Lower bounds from smaller clusters, for charges (+3, −2, +3, −2, −2) of masses (2, 2, 1.5, 1, 1)

Five point charges move in continuous three-dimensional space, with H = Σ pᵢ²/2mᵢ + Σᵢ<ⱼ qᵢqⱼ/rᵢⱼ and ħ = 1. Particles 1 to 5 have charges +3, −2, +3, −2, −2 and masses 2, 2, 1.5, 1, 1. E is the bottom of the spectrum, at zero total momentum, with identical particles symmetric in space. Labels such as 12 name groups of particles. Bound E by splitting H.

Bounds are rounded outwards (lower ones down, upper ones up). Gaps, and percentages of them, come from the printed numbers.

If H is split into pieces, E is at least the sum of their ground energies. An attraction −g/r with kinetic energy νk²/2, where the momentum k is conjugate to the separation, has the ground energy −g²/(2ν). An isolated pair has ν = 1/mᵢ + 1/mⱼ:
attracting pairs | g | ν | energy alone
12 | 6 | 1 | −18
14, 15 | 6 | 1.5 | −12
23 | 6 | 7/6 | −108/7
34, 35 | 6 | 5/3 | −10.8

Drop the repulsions (13, 24, 25, 45) and divide each particle's kinetic energy equally among its attractions. Rounded down, the pairs get ν₁₂ = 5/12; ν₁₄ = ν₁₅ = 2/3; ν₂₃ = 0.4722; ν₃₄ = ν₃₅ = 13/18, so E ≥ −½[36/(5/12) + 2 × 36/(2/3) + 36/0.4722 + 2 × 36/(13/18)] ≥ −185.17. Better, particle 1 gives 0.64 to 12, 0.18 to 14 and 0.18 to 15; 2 gives 0.59 to 12 and 0.41 to 23; 3 gives 0.6 to 23, 0.2 to 34 and 0.2 to 35; 4 gives 0.52 to 14 and 0.48 to 34; 5 gives 0.52 to 15 and 0.48 to 35. Then ν₁₂ = 0.615; ν₁₄ = ν₁₅ = 0.61; ν₂₃ = 0.605; ν₃₄ = ν₃₅ = 0.6133, and E ≥ −½[36/0.615 + 2 × 36/0.61 + 36/0.605 + 2 × 36/0.6133] ≥ −176.74.

At zero total momentum p₁ can be eliminated, and any combination Σcₙpₙ with cⱼ − cᵢ = 1 (and c₁ = 0) is conjugate to the separation of i and j. A semidefinite program picks
k₁₂ = p₂ + 0.573p₃ + 0.399p₄ + 0.399p₅, ν₁₂ = 0.75
k₁₄ = 0.25p₂ + 0.37p₃ + p₄ + 0.254p₅, ν₁₄ = 0.948
k₁₅ = 0.25p₂ + 0.37p₃ + 0.254p₄ + p₅, ν₁₅ = 0.948
k₂₃ = −0.369p₂ + 0.631p₃ + 0.165p₄ + 0.165p₅, ν₂₃ = 0.807
k₃₄ = −0.101p₂ − 0.415p₃ + 0.585p₄ − 0.107p₅, ν₃₄ = 0.984
k₃₅ = −0.101p₂ − 0.415p₃ − 0.107p₄ + 0.585p₅, ν₃₅ = 0.984
To three decimals, Σνk² is 0.998p₂² + 1.166p₃² + 1.499p₄² + 1.499p₅² + 0.999p₂·p₃ + p₂·p₄ + p₂·p₅ + p₃·p₄ + p₃·p₅ + p₄·p₅, and twice the kinetic energy is p₂² + 1.167p₃² + 1.5p₄² + 1.5p₅² + p₂·p₃ + p₂·p₄ + p₂·p₅ + p₃·p₄ + p₃·p₅ + p₄·p₅. Unrounded, the latter minus the former is positive semidefinite. So E ≥ −½[36/0.75 + 2 × 36/0.948 + 36/0.807 + 2 × 36/0.984] ≥ −120.87.

A triple can also keep part of a repulsion. Each takes a positive part of the kinetic form, which fixes its three ν (rounded here, with their shares of the isolated values; the rest of each is spent in triples that lack that pair). Its energy is at least inf (hφ)/φ for its Hamiltonian h and any φ > 0 (Barta). Here log φ is a polynomial of 255 terms in compactified distances, and Bernstein expansions verify the infimum. With optimized shares:
124 (and likewise 125): potential −1.56/r₁₂ − 1.92/r₁₄ + 2.08/r₂₄, with ν₁₂ = 0.2480 (25%), ν₁₄ = 0.3756 (25%), ν₂₄ = 0.0312 (2.1%). Its pair 14 alone would have −4.907, and the triple is above −4.949.
145: potential −1.74/r₁₄ − 1.74/r₁₅ + 1.96/r₄₅, with ν₁₄ = 0.3552 (24%), ν₁₅ = 0.3552 (24%), ν₄₅ = 0.1040 (5.2%). Its pair 14 alone would have −4.262, and the triple is above −4.307.
123: potential −2.88/r₁₂ − 3.06/r₂₃ + 3.51/r₁₃, with ν₁₂ = 0.4471 (45%), ν₂₃ = 0.5047 (43%), ν₁₃ = 0.0282 (2.4%). Its pair 12 alone would have −9.276, and the triple is above −9.343.
234 (and likewise 235): potential −1.47/r₂₃ − 1.74/r₃₄ + 1.92/r₂₄, with ν₂₃ = 0.2702 (23%), ν₃₄ = 0.3786 (23%), ν₂₄ = 0.0234 (1.6%). Its pair 34 alone would have −3.998, and the triple is above −4.032.
345: potential −1.74/r₃₄ − 1.74/r₃₅ + 2.04/r₄₅, with ν₃₄ = 0.3809 (23%), ν₃₅ = 0.3809 (23%), ν₄₅ = 0.0289 (1.4%). Its pair 34 alone would have −3.974, and the triple is above −4.003.
134 (and likewise 135): potential −2.34/r₁₄ − 2.52/r₃₄ + 2.745/r₁₃, with ν₁₄ = 0.5956 (40%), ν₃₄ = 0.6553 (39%), ν₁₃ = 0.0090 (0.77%). Its pair 34 alone would have −4.845, and the triple is above −5.016.
So E ≥ −2 × 4.949 − 4.307 − 9.343 − 2 × 4.032 − 4.003 − 2 × 5.016 ≥ −45.65.

From above, 300 correlated Gaussians give E ≤ −34.81, in ball arithmetic. Relative to that energy:
pieces | E ≥ | gap | seconds
pairs, equal shares | −185.17 | 432% | –
pairs, tuned shares | −176.74 | 408% | –
pairs, mixed momenta | −120.87 | 247% | 0.03
triples | −45.65 | 31% | 130
Thus −45.65 ≤ E ≤ −34.81, from the row for triples. Triples close 87% of the gap that pairs leave.

The rest is uncertified. The triples' own trial energies add up to −45.32, so up to about 3.0% of their gap comes from bounding them, and the rest from the splitting. With the repulsions dropped, the best triples would give about −117. In the Gaussian state the repulsion is 18.6 (13), 17.1 (24, 25) and 7.48 (45), or 50% of the pairs' gap of 86.06. Each triple's mean in that state exceeds its bound. The last column is the loss, relative to |E|, of the best splitting without that triple and its copies.
triple | mean | excess, over all copies | loss without it
124 (×2) | −3.867 | 2.164 | 18%
145 | −2.818 | 1.489 | 6.8%
123 | −8.503 | 0.840 | 21%
234 (×2) | −2.639 | 2.786 | 15%
345 | −2.762 | 1.241 | 7.3%
134 (×2) | −3.860 | 2.312 | 38%

The relaxations' optimal ⟨1/r⟩, beside the Gaussian state's:
pairs | coupling | pairs' optimum | triples' optimum | Gaussians
12 | −6 | 8.00 | 4.3 | 4.58
13 | +9 | dropped | 1.5 | 2.07
14, 15 | −6 | 6.33 | 3.0 | 2.72
23 | −6 | 7.43 | 3.8 | 3.20
24, 25 | +4 | dropped | 1.3 | 2.14
34, 35 | −6 | 6.10 | 2.8 | 2.80
45 | +4 | dropped | 0.97 | 1.87